LiHe⁴⁺ at a bond length of 0.6: finding a lower bound with a short, complete proof

An electron moves around two fixed nuclei on the z axis: A, of charge 3, at z = −0.3, and B, of charge 2, at z = 0.3. Its distances are a from A and b from B. E is the ground-state energy. In atomic units, without the constant Coulomb energy between A and B,
  H = −∇²/2 + V, with V = −3/a − 2/b.
A large variational calculation gives a computed E, which guides the searches but is not used in the proofs. The task is to prove a lower bound without a basis set, and to find an upper bound.

The configurations are |a − b| ≤ 0.6 ≤ a + b. Let c = (a² + b² − 0.36)/(2ab), the cosine of the angle between the directions to A and B. The lowest state is unique and has no nodes, so it is a function of a and b. With Δ = ∇²,
  |∇a|² = 1, |∇b|² = 1, ∇a·∇b = c, Δa = 2/a, Δb = 2/b.

The local energy of φ = exp(−S) is
  W = Hφ/φ = V + ΔS/2 − |∇S|²/2.
For any state ψ of this form, integration by parts gives ⟨ψ|H − W|ψ⟩ = ∫|∇ψ − ψ∇φ/φ|²/2 ≥ 0, so E ≥ inf W (Barta's inequality). Here S must be finite inside the region. It may have cusps, but no kink across a surface, which would add a delta function to W. To be checked by hand, the proof must be short, so allow at most 25 terms in the numerator of W minus a constant, as one fraction in a and b. Limits are for ε → 0⁺. Proved bounds are rounded outwards, the window comes from the printed bounds, and its percentage is rounded up.

A beam search adds simple terms to S one at a time, within that limit, with constants sized from the variational calculation. At each step it keeps up to three forms of S, judged by their gap to the computed E and the length of the numerator, and in all it tries about 45. The steps below retrace the winning form, and show in hindsight that all but the last fall short of the final bound. Each new term is compared with others that are picked afterwards, from those that do clearly worse, or from the best few of those that are too long for the search.

Start with S = αa + βb, for which
  W = (α − 3)/a + (β − 2)/b − α²/2 − β²/2 − αβc.
A search over simple configurations finds a few that bound inf W from above.
  At a = 0.6 + ε, b = ε (at B), εW tends to C₁ = β − 2, which must not be negative.
  At a = 0.2, b = 0.8 (on the axis, on the side of A), W is W₁ = −α²/2 − αβ − β²/2 + 5α + 5β/4 − 35/2.
So inf W ≤ W₁ + 15C₁/4 = −α²/2 − αβ − β²/2 + 5α + 5β − 25 = −25/2 − (α + β − 5)²/2. Whatever the coefficients, that is at most −12.5.

Some candidates for a term γf, with all the coefficients optimized (computed):
  f | terms in the numerator | best γ | inf W
  a² | 10 | no gain (meaning under about 1% of what is left to gain)
  ab/(a + b) | 20 | 2.3 | −9.4
  ln(1.6 + a − b) | 15 | 2.9 | −8.9
  ln(0.2 + a) | 12 | no gain
  b/(0.5 + a) | 21 | −1.1 | −11.1
  ln(0.3 + ab) | 20 | 0.82 | −9.5
  ln(0.3 + (a − b)²) | 28 | −0.32 | −8.9
  ab/(0.5 + a + b) | 28 | 3.1 | −8.9
The winning form has f = ln(1.6 + a − b), for which Δf = 2/(a(1.6 + a − b)) − 2/(b(1.6 + a − b)) + 2(c − 1)/(1.6 + a − b)², so that S = αa + βb + γ ln(1.6 + a − b).
The optimum has α ≈ 0.556, β ≈ 3.38 and γ ≈ 2.93. To leave room to round the coefficients, aim for E ≥ −9. No short proof of that is found, so settle for E ≥ −9.2.

Round the coefficients to fractions one at a time, optimizing the rest again. Repeat with larger denominators, and keep the shortest proof found. With S = a/2 + 7b/2 + 3 ln(1.6 + a − b),
  ∂S/∂a = 1/2 + 3/(1.6 + a − b) = (38 + 5a − 5b)/(2(8 + 5a − 5b))
  ∂S/∂b = 7/2 − 3/(1.6 + a − b) = (26 + 35a − 35b)/(2(8 + 5a − 5b))
  ΔS = 1/a + 7/b + 6/(a(1.6 + a − b)) − 6/(b(1.6 + a − b)) + 6(c − 1)/(1.6 + a − b)²
Multiply W + 9.2 by D = 200ab(8 + 5a − 5b)², which is positive, one part at a time:
  D(V + 9.2) = −25600a − 38400b − 32000a² + 101760ab + 48000b² − 10000a³ + 152200a²b − 127200ab² − 15000b³ + 46000a³b − 92000a²b² + 46000ab³
  DΔS/2 = −2700 + 20800a + 30400b + 48500a² − 33000ab − 15500b² + 17500a³ − 32500a²b + 12500ab² + 2500b³
  D|∇S|²/2 = 25ab(38 + 5a − 5b)² + (26 + 35a − 35b)(38 + 5a − 5b)(−9 + 25a² + 25b²) + 25ab(26 + 35a − 35b)²
    = −8892 − 13140a + 13140b + 23125a² + 56150ab + 23125b² + 36500a³ + 18500a²b − 18500ab² − 36500b³ + 4375a⁴ + 22500a³b − 53750a²b² + 22500ab³ + 4375b⁴
  N = D(W + 9.2) = 6192 + 8340a − 21140b − 6625a² + 12610ab + 9375b² − 29000a³ + 101200a²b − 96200ab² + 24000b³ − 4375a⁴ + 23500a³b − 38250a²b² + 23500ab³ − 4375b⁴
Put a = 3v/5 + w and b = 3/5 − 3v/5 + w, with 0 ≤ v ≤ 1 and w ≥ 0. Then
  N = 1500 − 15540v − 1400w + 57924v² − 3360vw + 6000w² − 29721.6v³ − 2016v²w + 14400vw² − 12182.4v⁴ + 8640v²w²
Rounding each coefficient down gives N ≥ 20Q, where
  Q = 75 − 780v − 70w + 2895v² − 168vw + 300w² − 1490v³ − 101v²w + 720vw² − 610v⁴ + 432v²w²
    Its terms come closest to cancelling near v = 1, w = 0.12, so try simple squares, including some that are small there, and choose among them by linear programming:
    = (1 − 7w)²(5 + 12v) + 16(1 − 6v)²(1 − v²) + 48(1 − 6v)²(1 − v) + 2v(7w − 5v)² + (1 − v²)(3 + 4v + 34v²) + 3 + 20v + 55w² + 39v²w + 34vw² + 432v²w²
In the final forms, every term is a product of squares and of factors that are nonnegative in the allowed ranges, so W ≥ −9.2 everywhere, and E ≥ −9.2.

For an upper bound, try ψ = P exp(−S), with S = α(a + b) and P a polynomial. With the parameters optimized (computed), a constant polynomial gives −7.72.
For one more term in it, 13 candidates are tried. The best, and a few of those that do clearly worse, would give:
  b³: −7.90
  a: −7.87
  b²: −7.99
  b⁴: −7.73
  (a + b)²: −7.72
Keep b².

Take S = 5(a + b)/2 and P = 1 + 2b². By the variational principle E ≤ ⟨WP² + |∇P|²/2⟩/⟨P²⟩, where ⟨X⟩ is the mean of X with weight exp(−2S). Here
  W = V + ΔS/2 − |∇S|²/2 = −1/(2a) + 1/(2b) − 25(1 + c)/4
  P² = 1 + 4b² + 4b⁴
  |∇P|²/2 = 8b²
Put a = 0.3(λ + μ) and b = 0.3(λ − μ). The volume element is proportional to λ² − μ², with μ from −1 to 1 and λ from 1 to ∞. Every integrand is then a polynomial times exp(−kλ), and the integrals Aₙ of λⁿ exp(−kλ) obey Aₙ = A₀ + nAₙ₋₁/k. This gives ⟨1/a⟩ = 20/7, ⟨1/b⟩ = 20/7, ⟨b²/a⟩ = 57/70, ⟨b⟩ = 33/70, ⟨c⟩ = 1/7, ⟨b²⟩ = 471/1750, ⟨b⁴/a⟩ = 87/250, ⟨b³⟩ ≈ 0.1773, ⟨b²c⟩ = 27/250, ⟨b⁴⟩ ≈ 0.1314 and ⟨b⁴c⟩ ≈ 0.08135.
With the exact means, ⟨P²⟩ ≈ 2.602 and ⟨WP² + |∇P|²/2⟩ ≈ −20.76, which proves E ≤ −7.97.

Together, −9.2 ≤ E ≤ −7.97, a window of 1.23. The continuum starts at 0, so the state is bound, and the window is at most 16% of its binding energy.